Deep tunnelling of CD₃ in methacryloyl chloride

The CD₃ group of methacryloyl chloride (SMILES C=C(C)C(=O)Cl), with the dihedral O–C–C–C(also bonded to H and H) near 180°, turns about its C–C bond. In cm⁻¹, on 2π-periodic functions,

H = −2.78 d²/dφ² + V, V = 671(1 − cos 3φ)/2.

V was fitted to MP2/def2-TZVP energies along a relaxed scan, and F = 2.78 comes from the reduced moment of inertia; the rounded numbers define H.

The ground state, of energy E₀, has period 2π/3. The lowest level whose state gains a phase exp(2πi/3) over that angle lies higher by δ. Bound δ without subtracting two energies. All claims are about this model, not about experiment.

Bounds on E₀, δ and the integrals M and R are rounded outwards (lower ones down, upper ones up), but the tabulated q± and ψ± to the nearest. Ratios, percentages and bounds on δ come from the printed numbers.

Put θ = 3φ, let ψ be the ground state, and write M = ∫ψ² dθ and R = ∫ψ⁻² dθ over one period. Write the other state as fψ, with f(θ + 2π) = exp(2πi/3)f(θ). Then δ = min 25.02∫ψ²|f′|²/∫ψ²|f|². Over any period f changes by √3|f|, so by Cauchy–Schwarz 3|f|² ≤ R∫ψ²|f′|², and δ ≥ 75.06/(MR). Since it is one cosine, V rises all the way from θ = 0 to π, and ψ falls. Now try f = 1 + (exp(2πi/3) − 1)t, with t(θ) = R⁻¹∫₀^θ ψ⁻². It has |f|² = 1 − 3t(1 − t), and ψ²t ≤ θ/R up to π, so ∫ψ²|f|² ≥ M − 3π²/R and δ ≤ 75.06/(MR − 3π²).

A rough E₀ is enough. With c = cos θ, exp(2.46c) has local energy 184.089 − 273.9508c + 151.411c² ≥ 60.1, which is Barta's lower bound. The state cos^10(θ/2) has ⟨c⟩ = 10/11 and energy 25.02·10²/76 + 671/22 ≈ 32.92 + 30.50. So 60.1 ≤ E₀ ≤ 63.5.

Start at the barrier top with ψ = 1, ψ′ = 0, and follow ψ″ = qψ, q = (V − E₀)/25.02, into the well. By Sturm's comparison a larger q makes ψ larger. On 4 steps of 45°, use q₊ = (max V − 60.1)/25.02 or q₋ = (min V − 63.5)/25.02, with values of ψ± at each step's end:

θ | V | q₋ | q₊ | ψ₋ | ψ₊
180° to 135° | 671.0 to 572.7 | 20.35 | 24.42 | 17.3 | 24.2
135° to 90° | 572.7 to 335.5 | 10.87 | 20.49 | 273 | 887
90° to 45° | 335.5 to 98.3 | 1.390 | 11.01 | 1210 | 14200
45° to 0° | 98.3 to 0.0 | −2.538 | 1.525 | held | 64500

The first entries are cosh(4.511π/4) and cosh(4.941π/4). ψ₋ is held constant from the step on which it would turn down, since the true ψ keeps rising. Integrating exactly, M ≤ 2∫ψ₊² ≤ 2.48×10⁹ and R ≤ 2∫ψ₋⁻² ≤ 0.444, which already proves δ ≥ 6.81×10⁻⁸ cm⁻¹. The table refines the steps, and its starred rows use 63.18 ≤ E₀ ≤ 63.182, from 11 plane waves and a Schur complement.

steps | M | R | δ | upper/lower | time
4 | [3180000, 2.48×10⁹] | [0.404, 0.444] | [6.81×10⁻⁸, 5.85×10⁻⁵] | 860 | <1 ms
20 | [6.99×10⁷, 2.81×10⁸] | [0.4053, 0.4087] | [6.53×10⁻⁷, 2.65×10⁻⁶] | 4.1 | 2 ms
100 | [1.17×10⁸, 1.71×10⁸] | [0.4057, 0.4073] | [1.07×10⁻⁶, 1.59×10⁻⁶] | 1.49 | 8 ms
500 | [1.30×10⁸, 1.55×10⁸] | [0.4058, 0.4071] | [1.18×10⁻⁶, 1.43×10⁻⁶] | 1.21 | 40 ms
2500 | [1.33×10⁸, 1.52×10⁸] | [0.4059, 0.4071] | [1.21×10⁻⁶, 1.40×10⁻⁶] | 1.16 | 200 ms
2500* | [1.347×10⁸, 1.362×10⁸] | [0.406945, 0.406961] | [1.354×10⁻⁶, 1.370×10⁻⁶] | 1.012 | 200 ms
20000* | [1.3533×10⁸, 1.3552×10⁸] | [0.4069514, 0.4069540] | [1.3610×10⁻⁶, 1.3630×10⁻⁶] | 1.0015 | 1.4 s

At 2500 steps the rough E₀ accounts for 92% of ln(upper/lower). In the end E₀ is known to 0.002 cm⁻¹ and δ to 2.0×10⁻⁹, or 0.15% of itself; subtraction would need both levels to 11 digits (uncertified, it gives 1.3620×10⁻⁶). Half a tunnelling period of the CD₃ group in methacryloyl chloride is about 1.2×10⁻⁵ s. Mathieu's deep-well formula 150.12·√(2/π)·s^(3/4)·exp(−4√s), with s = 671/25.02 ≈ 26.8185, gives 1.42×10⁻⁶, or 1.04 times the lower bound.

Gaps and ratios use the printed bounds unless stated. Intermediate decimals and uncertified values are each rounded from full precision. The final bounds are the row with 20000 steps, and the worked staircase is the first row.